Local energies of the spin-1 XXZ two-leg ladder

Each cell n ∈ ℤ has spins aₙ and bₙ of length 1 (ħ = 1), and

H = Σₙ [aˣₙaˣₙ₊₁ + aʸₙaʸₙ₊₁ + bˣₙbˣₙ₊₁ + bʸₙbʸₙ₊₁ + 2 (aᶻₙaᶻₙ₊₁ + bᶻₙbᶻₙ₊₁) + 0.75 (aˣₙbˣₙ + aʸₙbʸₙ) + 1.5 aᶻₙbᶻₙ].

Bound the ground-state energy per cell, e, by Barta's inequality with Jastrow functions.

Bounds are rounded outwards (lower ones down, upper ones and ⟨H⟩ up), but a fraction's decimal after ≈ is rounded to the nearest. Gaps come from the printed bounds.

Turning a₁, b₂, a₃, b₄, … by π about z leaves no positive off-diagonal element. The ground state is then nonnegative, so for any ψ > 0, e is an average of the local energy Hψ/ψ per cell over configurations, and at least its minimum. For spins of length s and z component m, put ψ = φ Π √binomial(2s, s + m). A step from m to m ± 1 then contributes s ∓ m in place of a square root. A pattern lists the sites in the order a₁, b₁, a₂, … and repeats. In patterns, +, 0 and − are m = 1, 0 and −1.

For φ = 1 the local energy is 5.5 on ++, 0.25 on +0, 1 on +−, −2.75 on 00, −6.5 on ++−−, −6.875 on +0−+ and −11 on +−−+, and a search of all patterns finds nothing lower than −11.

For φ = Πₙ u^((aᶻₙ)² + (bᶻₙ)²), lowering aᶻₙ and raising aᶻₙ₊₁ multiplies φ by u^(−2aᶻₙ + 2aᶻₙ₊₁ + 2); lowering bᶻₙ and raising bᶻₙ₊₁, by u^(−2bᶻₙ + 2bᶻₙ₊₁ + 2); lowering aᶻₙ and raising bᶻₙ, by u^(−2aᶻₙ + 2bᶻₙ + 2) (with the values before the move).

pattern | local energy | at u = 5/3
++ | 5.5 | 5.5000
+0 | 1.25 − u² | −1.5278
+− | 2.5 − 1.5u⁻² | 1.9600
00 | −2.75u² | −7.6389
+0−0 | −2.75 − 2u⁻² − u² | −6.2478
+−−+ | −5.5 − 5.5u⁻² | −7.4800

Each piece of the local energy depends on at most three consecutive spins, so a configuration is a path through overlapping words, and the lowest is a cycle. The table shows a few, including the lowest from a search of them all, the pattern 00, so e ≥ −275/36 ≈ −7.6389.

For φ = Πₙ u^((aᶻₙ)² + (bᶻₙ)²) v^(aᶻₙbᶻₙ) w^(bᶻₙaᶻₙ₊₁), lowering aᶻₙ and raising aᶻₙ₊₁ multiplies φ by u^(−2aᶻₙ + 2aᶻₙ₊₁ + 2) v^(−bᶻₙ + bᶻₙ₊₁) w^(−bᶻₙ₋₁ + bᶻₙ); lowering bᶻₙ and raising bᶻₙ₊₁, by u^(−2bᶻₙ + 2bᶻₙ₊₁ + 2) v^(−aᶻₙ + aᶻₙ₊₁) w^(−aᶻₙ₊₁ + aᶻₙ₊₂); lowering aᶻₙ and raising bᶻₙ, by u^(−2aᶻₙ + 2bᶻₙ + 2) v^(aᶻₙ − bᶻₙ − 1) w^(−bᶻₙ₋₁ + aᶻₙ₊₁).

pattern | local energy | at u = 11/7, v = 13/10, w = 15/8
++ | 5.5 | 5.5000
+0 | 2 − 0.75w − u² | −1.8756
+− | 2.5 − 1.5u⁻²vw² | −0.2762
00 | −0.75u²v⁻¹ − 2u² | −6.3634
+0−0 | −2 − 2u⁻² − 0.75w⁻¹ − 0.5(u²v⁻²w² + u²v²w⁻²) | −6.3719
+−−+ | −5.5 − 1.5u⁻²vw⁻² − 4u⁻²v²w⁻² | −6.5033
+−0+−0 | −7/3 − 0.5u⁻²v − (4/3)u⁻²vw − (2/3)(v⁻¹w² + v²w⁻¹) | −6.3164

With words of five spins, the search finds no cycle below the pattern +−−+, so e ≥ −6.5033.

For φ = Πₙ u^((aᶻₙ)² + (bᶻₙ)²) v^(aᶻₙbᶻₙ) w^(aᶻₙaᶻₙ₊₁ + bᶻₙbᶻₙ₊₁) t^(bᶻₙaᶻₙ₊₁), lowering aᶻₙ and raising aᶻₙ₊₁ multiplies φ by u^(−2aᶻₙ + 2aᶻₙ₊₁ + 2) v^(−bᶻₙ + bᶻₙ₊₁) w^(−aᶻₙ₋₁ + aᶻₙ − aᶻₙ₊₁ + aᶻₙ₊₂ − 1) t^(−bᶻₙ₋₁ + bᶻₙ); lowering bᶻₙ and raising bᶻₙ₊₁, by u^(−2bᶻₙ + 2bᶻₙ₊₁ + 2) v^(−aᶻₙ + aᶻₙ₊₁) w^(−bᶻₙ₋₁ + bᶻₙ − bᶻₙ₊₁ + bᶻₙ₊₂ − 1) t^(−aᶻₙ₊₁ + aᶻₙ₊₂); lowering aᶻₙ and raising bᶻₙ, by u^(−2aᶻₙ + 2bᶻₙ + 2) v^(aᶻₙ − bᶻₙ − 1) w^(−aᶻₙ₋₁ + bᶻₙ₋₁ − aᶻₙ₊₁ + bᶻₙ₊₁) t^(−bᶻₙ₋₁ + aᶻₙ₊₁).

pattern | local energy | at u = 8/7, v = 5/7, w = 3/5, t = 8/7
++ | 5.5 | 5.5000
+0 | 2 − 0.75w⁻²t − u²w⁻¹ | −2.5578
+− | 2.5 − 1.5u⁻²vw⁻⁴t² | −5.7672
00 | −0.75u²v⁻¹ − 2u²w⁻¹ | −5.7252
+−−+ | −5.5 − 1.5u⁻²vw⁴t⁻² − 4u⁻²v²w³t⁻² | −5.8398
+−0+00−0 | −1.375 − u⁻²vw − 0.375(u⁻²vw² + w²t⁻¹) − 0.5(wt⁻¹ + v²wt⁻¹) − 0.25(u²v⁻¹w⁻³t² + u²vwt⁻²) − 0.09375(u²v⁻¹w⁻²t² + u²v⁻¹w²t⁻²) | −5.8321
+0−+0−0++0−0+−0+0−−0 | −1.9 − 0.8u⁻²w²t⁻¹ − 1.1u⁻²vw² − 0.3(w²t⁻² + w³t⁻¹) − 0.4(vwt⁻² + v²wt⁻¹) − 0.2(u²v⁻²w⁻³t² + u²v²wt⁻²) | −5.8445

With words of seven spins, the search finds no cycle below the pattern +0−+0−0++0−0+−0+0−−0, so e ≥ −5.8445.

A matrix-product state of bond dimension 32 gives e ≤ −5.7901. Each row below optimizes one factor for every product of z components of its type and of even degree. Distances count places in the order above. The factors printed above were simplified, so a row of the same type can do better. A gap is the distance to −5.7901 as a fraction of |e| ≈ 5.7901.

products | factors | e ≥ | gap | some lowest patterns | ⟨H⟩ in ψ | time
one site | 2 | −7.514 | 30% | 00, +−−+ | −2.157 | 0.01 s
pairs, distance ≤ 1 | 4 | −6.456 | 12% | 00, +0−0, +−−+ | 0.498 | 0.02 s
pairs, distance ≤ 2 | 6 | −5.840 | 0.86% | +−, −+, +−−+ | −4.891 | 0.06 s
pairs, distance ≤ 3 | 8 | −5.829 | 0.67% | +−, −+, +0−0 | −4.928 | 0.3 s
degree ≤ 4, distance ≤ 1 | 6 | −6.426 | 11% | 00, ++−−, +0−0 | 0.321 | 0.03 s
degree ≤ 4, distance ≤ 2 | 16 | −5.827 | 0.64% | +−, −+, +−00 | −4.994 | 0.1 s

So local energies and that state give −5.827 ≤ e ≤ −5.7901. The lower bound comes from the optimized factors of the row “degree ≤ 4, distance ≤ 2”, by a separate certificate that is not printed. For comparison, locally translation-invariant density matrices on six spins give e ≥ −5.7990 (1 s), a gap of 0.0089, which is 4.1 times narrower than the 0.0369 of local energies. Altogether, with those density matrices, −5.7990 ≤ e ≤ −5.7901.